Which excitation classes a density-matrix bound needs: silacyclopropenylidene (C₂H₂Si), (8e, 8o)

The model geometry is planar C2v, with these bond lengths in Å: C1–C2 1.35; each Si–C 1.83; C1–H1, C2–H2 1.09. Angle: H1–C1–C2 136°. H is the Coulomb Hamiltonian of 8 electrons in the 8 natural orbitals of a ¹A₁ CASSCF/cc-pVDZ solution, with 10 inner orbitals (6 a₁, 1 b₁, 3 b₂) kept full. This finite model is defined by its integrals in double precision, and its lower bounds say nothing about the continuum.

Orbitals (C2v labels; main atomic weights):
1 (a₁): σ(Si–C); C 2p 51%, Si 3s 34%
2 (b₂): mixed; C 2p 41%, Si 3p 39%
3 (b₁): π(C–C, Si–C); C 2p 85%, Si 3p 14%
4 (a₁): on Si; Si 3s 48%, Si 3p 40%
5 (b₁): π*(Si–C); Si 3p 81%, C 2p 12%
6 (a₂): π*(C1–C2); C 2p 99%
7 (b₂): σ*(Si–C); Si 3p 58%, C 2p 30%
8 (a₁): σ*(Si–C); Si 3p 44%, C 2s 19%, Si 3s 14%, non-valence 10%

The determinant Φ with occupations |22220000⟩ lies at −365.7474 hartree. E is H's lowest singlet eigenvalue, in millihartree (mEh) from there, and −E will be called the correlation energy. If operators are sorted by whether each index is filled or empty in Φ, which classes tighten the lower bound?

Energy bounds are rounded outwards (lower ones down, upper ones up). The gaps and percentages that follow come from the printed numbers.

⟨H⟩ is linear in the one- and two-electron density matrices (the moments), so its minimum under conditions that every state obeys is a lower bound, here certified in interval arithmetic. The minimizing moments are called the optimum. With annihilators a, occupations n = a†a and their total N, ⟨B†B⟩ ≥ 0 for any linear combination B of monomials aa (D), a†a† (Q) or a†a (G). For aaa (T1) or a†aa (T2), the three-electron terms cancel in ⟨B†B + BB†⟩ ≥ 0. The moments are spin-invariant, and obey the sum rules ⟨X(N − 8)⟩ = ⟨XS_z⟩ = 0 for X = 1 or a†a.

Full CI (468 ¹A₁ functions) gives a state Ψ with the leading weights |22220000⟩ 0.912, |22202000⟩ 0.020, |22020200⟩ 0.018, |20220020⟩ 0.0065, |11220011⟩ 0.0056, |22110110⟩ 0.0052 and occupations 1.980, 1.961, 1.940, 1.936, 0.059, 0.056, 0.044, 0.023. Ψ proves E ≤ −89.457 and is numerically exact, so a lower bound's gap to that is its own slack. DQG gives E ≥ −111.8 in 0.2 s, a gap of 22.343 mEh, or 25% of the correlation energy.

Write o for an annihilator on the filled orbitals 1, 2, 3 and 4, and v for one on the empty 5, 6, 7 and 8. The column Φ has ⟨B†B⟩, or ⟨B†B + BB†⟩, in Φ for a monomial B on distinct spin orbitals. Moments are uncertified. Barring one class of monomials from the B of DQG gives:
class | monomials | Φ | E ≥ without it | factor on the gap
oo (D) | C(8,2) = 28 | 1 | −115.5 | ×1.17
ov (D) | 8×8 = 64 | 0 | −112.7 | ×1.04
vv (D) | C(8,2) = 28 | 0 | −115.5 | ×1.17
o†o† (Q) | C(8,2) = 28 | 0 | −117.8 | ×1.27
o†v† (Q) | 8×8 = 64 | 0 | −113.6 | ×1.08
v†v† (Q) | C(8,2) = 28 | 1 | −117.6 | ×1.26
o†o (G) | 8×8 = 64 | 0 | −276.1 | ×8.35
o†v (G) | 8×8 = 64 | 0 | −428 | ×15.2
v†o (G) | 8×8 = 64 | 1 | −354 | ×11.8
v†v (G) | 8×8 = 64 | 0 | −307 | ×9.74

Without vv, the optimum violates D, for example on orbitals 4 [on Si], 5 [π*(Si–C)] and 8 [σ*(Si–C)]. Take B₁ = a₄↓a₄↑, B₂ = a₅↓a₅↑ and B₃ = a₈↓a₈↑.
rounded mean of | Ψ | optimum
B₁†B₁ = n₄↑n₄↓ | 0.961 | 0.952
B₂†B₂ = n₅↑n₅↓ | 0.025 | 0.037
B₃†B₃ = n₈↑n₈↓ | 0.004 | 0.007
B₁†B₂ = a†₄↑a†₄↓a₅↓a₅↑ | −0.142 | −0.153
B₁†B₃ = a†₄↑a†₄↓a₈↓a₈↑ | −0.027 | −0.071
B₂†B₃ = a†₅↑a†₅↓a₈↓a₈↑ | 0.004 | −0.006
For B = B₁ + 3B₂ + 4B₃, the last column gives ⟨B†B⟩ = 0.952 + 9×0.037 + 16×0.007 − 6×0.153 − 8×0.071 − 24×0.006 = −0.233, against 0.278 in Ψ.

Without o†o†, the optimum violates Q, for example on orbitals 2 [mixed], 4 [on Si] and 7 [σ*(Si–C)]. Take B₁ = a†₇↑a†₇↓, B₂ = a†₄↑a†₄↓ and B₃ = a†₂↑a†₂↓.
rounded mean of | Ψ | optimum
B₁†B₁ = (1−n₇↑)(1−n₇↓) = 1 − n₇↑ − n₇↓ + n₇↑n₇↓ | 0.967 | 0.963
B₂†B₂ = (1−n₄↑)(1−n₄↓) = 1 − n₄↑ − n₄↓ + n₄↑n₄↓ | 0.024 | 0.026
B₃†B₃ = (1−n₂↑)(1−n₂↓) = 1 − n₂↑ − n₂↓ + n₂↑n₂↓ | 0.010 | 0.014
B₁†B₂ = a₇↓a₇↑a†₄↑a†₄↓ = a†₄↑a†₄↓a₇↓a₇↑ | −0.044 | −0.089
B₁†B₃ = a₇↓a₇↑a†₂↑a†₂↓ = a†₂↑a†₂↓a₇↓a₇↑ | −0.082 | −0.112
B₂†B₃ = a₄↓a₄↑a†₂↑a†₂↓ = a†₂↑a†₂↓a₄↓a₄↑ | 0.005 | −0.007
For B = B₁ + 3B₂ + 5B₃, the last column gives ⟨B†B⟩ = 0.963 + 9×0.026 + 25×0.014 − 6×0.089 − 10×0.112 − 30×0.007 = −0.317, against 0.499 in Ψ.

Without o†v, the optimum violates G, for example on orbitals 2 [mixed], 3 [π(C–C, Si–C)], 5 [π*(Si–C)] and 7 [σ*(Si–C)]. Take B₁ = a†₇↓a₂↓, B₂ = a†₅↓a₃↓ and B₃ = a†₂↑a₇↑.
rounded mean of | Ψ | optimum
B₁†B₁ = n₂↓(1−n₇↓) = n₂↓ − n₂↓n₇↓ | 0.971 | 0.827
B₂†B₂ = n₃↓(1−n₅↓) = n₃↓ − n₃↓n₅↓ | 0.945 | 0.824
B₃†B₃ = (1−n₂↑)n₇↑ = n₇↑ − n₂↑n₇↑ | 0.012 | 0.107
B₁†B₂ = a†₂↓a₇↓a†₅↓a₃↓ = −a†₂↓a†₅↓a₇↓a₃↓ | −0.006 | −0.003
B₁†B₃ = a†₂↓a₇↓a†₂↑a₇↑ = a†₂↑a†₂↓a₇↓a₇↑ | −0.082 | −0.280
B₂†B₃ = a†₃↓a₅↓a†₂↑a₇↑ = −a†₂↑a†₃↓a₇↑a₅↓ | 0.035 | 0.257
For B = B₁ − B₂ + 3B₃, the last column gives ⟨B†B⟩ = 0.827 + 0.824 + 9×0.107 + 2×0.003 − 6×0.280 − 6×0.257 = −0.602, against 1.334 in Ψ.

Now add one three-index class to DQG. An eigenvalue is the least value of a condition's mean square over B with coefficients of norm 1, here at the DQG optimum (– if above −10⁻⁵).
class | monomials | Φ | eigenvalue | E ≥ | gap closed
ooo (T1) | C(8,3) = 56 | 1 | – | −111.8 | 0%
oov (T1) | C(8,2)×8 = 224 | 0 | −0.0089 | −106.89 | 22%
ovv (T1) | 8×C(8,2) = 224 | 0 | −0.0082 | −106.31 | 25%
vvv (T1) | C(8,3) = 56 | 1 | – | −111.8 | 0%
o†oo (T2) | 8×C(8,2) = 224 | 0 | −0.00084 | −111.8 | 0%
o†ov (T2) | 8×8×8 = 512 | 0 | −0.0097 | −107.20 | 21%
o†vv (T2) | 8×C(8,2) = 224 | 1 | – | −111.8 | 0%
v†oo (T2) | 8×C(8,2) = 224 | 1 | – | −111.8 | 0%
v†ov (T2) | 8×8×8 = 512 | 0 | −0.010 | −107.05 | 21%
v†vv (T2) | 8×C(8,2) = 224 | 0 | −0.0013 | −111.8 | 0%

Within ovv, the DQG optimum violates T1, for example on orbitals 3 [π(C–C, Si–C)], 5 [π*(Si–C)] and 6 [π*(C1–C2)]. For B = a₆↑a₅↑a₃↑ (braces are anticommutators), {B†, B} = n₃↑n₅↑n₆↑ + (1−n₃↑)(1−n₅↑)(1−n₆↑) = 1 − n₃↑ − n₅↑ − n₆↑ + n₃↑n₅↑ + n₃↑n₆↑ + n₅↑n₆↑ has the mean 0.001 in Ψ, but −0.005 in that optimum. Alone, this inequality gives E ≥ −111.5, closing 1.3% of the gap.

Two classes in the same B also bring their cross terms. The best six of the 21 pairs within T1 or T2:
pair | their separate shares | E ≥ | gap closed
oov with vvv | 22% and 0% | −100.98 | 48%
ovv with ooo | 25% and 0% | −101.22 | 47%
o†vv with v†ov | 0% and 21% | −101.42 | 46%
o†ov with v†oo | 21% and 0% | −101.92 | 44%
oov with ovv | 22% and 25% | −102.89 | 40%
o†ov with v†vv | 21% and 0% | −103.59 | 37%

Across oov and vvv, the DQG optimum violates T1, for example on orbitals 3 [π(C–C, Si–C)], 4 [on Si], 5 [π*(Si–C)] and 6 [π*(C1–C2)]. Take B₁ = a₆↓a₆↑a₅↑, B₂ = a₅↑a₃↓a₃↑ and B₃ = a₅↑a₄↓a₄↑.
rounded mean of | Ψ | DQG
{B₁†, B₁} = n₅↑n₆↑n₆↓ + (1−n₅↑)(1−n₆↑)(1−n₆↓) = 1 − n₅↑ − n₆↑ − n₆↓ + n₅↑n₆↑ + n₅↑n₆↓ + n₆↑n₆↓ | 0.937 | 0.950
{B₂†, B₂} = n₃↑n₃↓n₅↑ + (1−n₃↑)(1−n₃↓)(1−n₅↑) | 0.043 | 0.026
{B₃†, B₃} = n₄↑n₄↓n₅↑ + (1−n₄↑)(1−n₄↓)(1−n₅↑) | 0.007 | 0.003
{B₁†, B₂} = [n₅↑ + (1−n₅↑)]a†₆↑a†₆↓a₃↓a₃↑ = a†₆↑a†₆↓a₃↓a₃↑ | −0.134 | −0.143
{B₁†, B₃} = [n₅↑ + (1−n₅↑)]a†₆↑a†₆↓a₄↓a₄↑ = a†₆↑a†₆↓a₄↓a₄↑ | −0.005 | 0.012
{B₂†, B₃} = [n₅↑ + (1−n₅↑)]a†₃↑a†₃↓a₄↓a₄↑ = a†₃↑a†₃↓a₄↓a₄↑ | 0.005 | 0.012
For B = B₁ + 4B₂ − 4B₃, the last column gives ⟨B†B + BB†⟩ = 0.950 + 16×0.026 + 16×0.003 − 8×0.143 − 8×0.012 − 32×0.012 = −0.210, against 0.545 in Ψ. Alone, this 3×3 block gives E ≥ −111.5, closing 1.3% of the gap.

Across ovv and ooo, the DQG optimum violates T1, for example on orbitals 2 [mixed], 3 [π(C–C, Si–C)] and 6 [π*(C1–C2)]. Take B₁ = a₃↑a₂↓a₂↑ and B₂ = a₆↓a₆↑a₃↑.
rounded mean of | Ψ | DQG
{B₁†, B₁} = n₂↑n₂↓n₃↑ + (1−n₂↑)(1−n₂↓)(1−n₃↑) = 1 − n₂↑ − n₂↓ − n₃↑ + n₂↑n₂↓ + n₂↑n₃↑ + n₂↓n₃↑ | 0.946 | 0.950
{B₂†, B₂} = n₃↑n₆↑n₆↓ + (1−n₃↑)(1−n₆↑)(1−n₆↓) | 0.006 | 0.003
{B₁†, B₂} = [n₃↑ + (1−n₃↑)]a†₂↑a†₂↓a₆↓a₆↑ = a†₂↑a†₂↓a₆↓a₆↑ | −0.033 | −0.081
In the last column the cross term's size exceeds the Cauchy–Schwarz limit √(0.950×0.003) = 0.053. For B = B₁ + 8B₂, ⟨B†B + BB†⟩ = 0.950 + 64×0.003 − 16×0.081 = −0.154, against 0.802 in Ψ. Alone, this 2×2 block gives E ≥ −111.6, closing 0.9% of the gap.

From the best pair, classes are added according to the eigenvalue that they expose at the last optimum.
added | eigenvalue | spin-adapted operators | E ≥ | gap over −E | DQG gap closed | seconds
oov, vvv | −0.022 | 112 | −100.98 | 13% | 48% | 0.1
ovv | −0.0077 | 200 | −97.16 | 8.6% | 66% | 0.2
ooo | −0.0030 | 224 | −95.74 | 7.0% | 72% | 0.2
v†ov | −0.00071 | 416 | −95.66 | 6.9% | 72% | 0.3
o†vv | −0.0020 | 504 | −95.35 | 6.6% | 74% | 0.4
o†oo | −0.0027 | 592 | −93.97 | 5.0% | 80% | 0.4
o†ov | −0.0011 | 784 | −93.02 | 4.0% | 84% | 1.0
v†vv | −0.0014 | 872 | −91.346 | 2.1% | 92% | 1.3
v†oo | −0.00023 | 960 | −90.347 | 0.99% | 96% | 2.1

With 12% of the operators, oov and vvv bring 50% of what all of T1 and T2 bring.